The Hartree–Fock weight in NH₂CHCHCHCHCHCHNH₂, from energy moments

C₆H₁₀N₂ is the planar all-trans zigzag NH₂–CH–CH–CH–CH–CH–CH–NH₂, numbered 1 to 8 in that order. Its chain bonds lie in the yz plane at ±30° to +y, with the even atoms towards +z, and all its angles are 120°. Its bonds, and their symmetric copies, are N1–C2 = 1.38, C2–C3 = 1.37, C3–C4 = 1.45, C4–C5 = 1.37, N–H = 1.01 and C–H = 1.09 Å. Ĥ is the Coulomb Hamiltonian of 10 π electrons (50 more are frozen) in 8 orbitals: π₁² π₂² π₃² π₄² π₅² of Hartree–Fock (RHF) in cc-pVDZ, and the 3 virtual π combinations closest to the STO-3G space. Its rounded integrals define a finite-basis problem, not the continuum one. Energies are in mEh, with totals counted from E(RHF) = −341.883 Eh. The Fock levels are π₁ −491 (24% each on N1 and N8), π₂ −485 (30% each on N1 and N8), π₃ −404 (28% each on C4 and C5), π₄ −312 (25% each on C3 and C6), π₅ −208 (15% each on C4 and C5), π₆ 223 (22% each on C2 and C7), π₇ 347 (23% each on C2 and C7) and π₈ 440 (26% each on C4 and C5). Percentages are uncertified weights of orbitals on atoms and, below, of vectors in excitations i → a of the RHF determinant (only the largest are listed).

ψ is the lowest of 600 ¹Ag states (in C₂h), with energy E₀. Bound w = |⟨Φ|ψ⟩|², for the RHF determinant Φ, from its Lanczos coefficients a_k (diagonal) and b_k, which encode its energy moments, and a sharp floor under the second level. Bounds are rounded outwards. Widths are taken from the printed bounds; other table entries, intermediate steps and diagnostics use unrounded values.

As exceptions, (V/D)², the share of the variance and the share of the slack come from the printed numbers.

The second ¹Ag level (25% π₅² → π₆²), rounded down, is β = 204. A verified Cholesky factorization of Ĥ − β plus a rank-one term proves that only ψ lies below it (this step needs the whole matrix, and is not timed below). So w is Φ's whole weight below 204. These are the heaviest excitations in ψ, each with the norm V and mean energy D of its part of ĤΦ, and the first-order weight (V/D)² (all uncertified):
excitation | coupling V | energy D | (V/D)² | weight in ψ
π₅² → π₆² | 56 | 493 | 0.013 | 0.017
π₄ π₅ → π₆ π₇ | 71 | 840 | 0.0071 | 0.015
π₃ π₅ → π₆ π₈ | 70 | 978 | 0.0051 | 0.011
π₁ π₅ → π₆ π₈ | 40 | 1129 | 0.0013 | 0.0037
π₄² → π₇² | 46 | 949 | 0.0023 | 0.0036

Their V² make up 31% of the variance, b₁² = 231.00². With a₁ = 0, Cantelli's inequality gives w ≥ 204²/(204² + 231.00²) ≈ 0.438. Next, a₂ = 799.78, so the Ritz values are 399.89 ∓ √(399.89² + 231.00²) = −61.92 and 861.70. As E₀ is below the first, averaging (Ĥ − 861.70)² in Φ gives w ≤ (231.00² + 861.70²)/923.62² ≈ 0.933 (Gauss). For the other side, the pivots of the Lanczos matrix minus β start from d₁ = −204, with d₂ = 799.78 − 204 + 231.00²/204 = 857.4. Closing the chain with a* = β + b₂²/d₂ = 204 + 377.90²/857.4 = 370.6 makes β an eigenvalue, with the levels −91.6, 204 and 1058 (Gauss–Radau) and the lowest eigenvector (1, −0.3966, 0.3243). No spectrum with these moments has less weight below β (Chebyshev–Markov–Stieltjes), so w ≥ 1/(1 + 0.3966² + 0.3243²) ≈ 0.792.

Repeating this for 9 steps (3 ms to find a_k and b_k), the lowest levels also enclose E₀ (Lehmann, Ritz). The last column uses the uncertified w = 0.8998:
k | a_k | b_k | d_k | a* | E₀ ≥ | E₀ ≤ | w ≥ | w ≤ | width/(1 − w)
1 | 0 | 231 | −204 | −58 | −261.6 | 0 | 0.438 | 1 | 5.6
2 | 800 | 378 | 857 | 371 | −91.7 | −61.9 | 0.792 | 0.933 | 1.4
3 | 1325 | 576 | 954 | 552 | −75.1 | −69.5 | 0.875 | 0.912 | 0.37
4 | 1587 | 805 | 1035 | 830 | −72.6 | −71.0 | 0.892 | 0.905 | 0.13
5 | 1780 | 886 | 950 | 1032 | −72.01 | −71.50 | 0.8970 | 0.9020 | 0.050
6 | 2167 | 951 | 1136 | 1000 | −71.84 | −71.66 | 0.8988 | 0.9007 | 0.019
7 | 2290 | 1153 | 1290 | 1234 | −71.776 | −71.714 | 0.89944 | 0.90022 | 0.0078
8 | 2574 | 1152 | 1341 | 1194 | −71.756 | −71.733 | 0.89970 | 0.90002 | 0.0032
9 | 2511 | 1330 | 1317 | 1547 | −71.7491 | −71.7398 | 0.89978 | 0.89994 | 0.0016

At k = 3, 67% of the slack is in the lower bound, whose spectrum puts 0.060 at 204. The true second level has 0.0024, and the heaviest excited levels have 0.0089 at 299 (55% π₄ → π₆), 0.014 at 404 (40% π₅ → π₇) and 0.033 at 660 (15% π₄ π₅ → π₆ π₇), uncertified. Lowering β to 66 or −17 would leave w ≥ 0.803 or 0.512. Knowing E₀ = −71.75 would give Eckart's w ≥ 204/275.75 ≈ 0.739, and Gordon's w ≤ 1/(1 + (71.75/231.00)²) ≈ 0.913, and then [0.881, 0.903] at k = 2, [0.8965, 0.9009] at k = 3 and [0.8989, 0.9002] at k = 4.

Varying C4–C5, with new orbitals each time:
C4–C5 | b₁ | a₂ | b₂ | β | w ≥ (Cantelli) | w at k = 2 | w later | heaviest excitation
1.20 Å | 231 | 852 | 375 | 252 | 0.542 | [0.838, 0.940] | [0.9128, 0.9156] at k = 5 | 1.6% π₄ π₅ → π₆ π₇
1.37 Å | 231 | 800 | 378 | 204 | 0.438 | [0.792, 0.933] | [0.8970, 0.9020] at k = 5 | 1.7% π₅² → π₆²
1.50 Å | 231 | 769 | 389 | 172 | 0.356 | [0.744, 0.929] | [0.8826, 0.8859] at k = 6 | 2.7% π₅² → π₆²
1.60 Å | 231 | 750 | 399 | 150 | 0.296 | [0.702, 0.926] | [0.8671, 0.8719] at k = 6 | 3.7% π₅² → π₆²

So w falls at each step from 1.20 Å to 1.60 Å.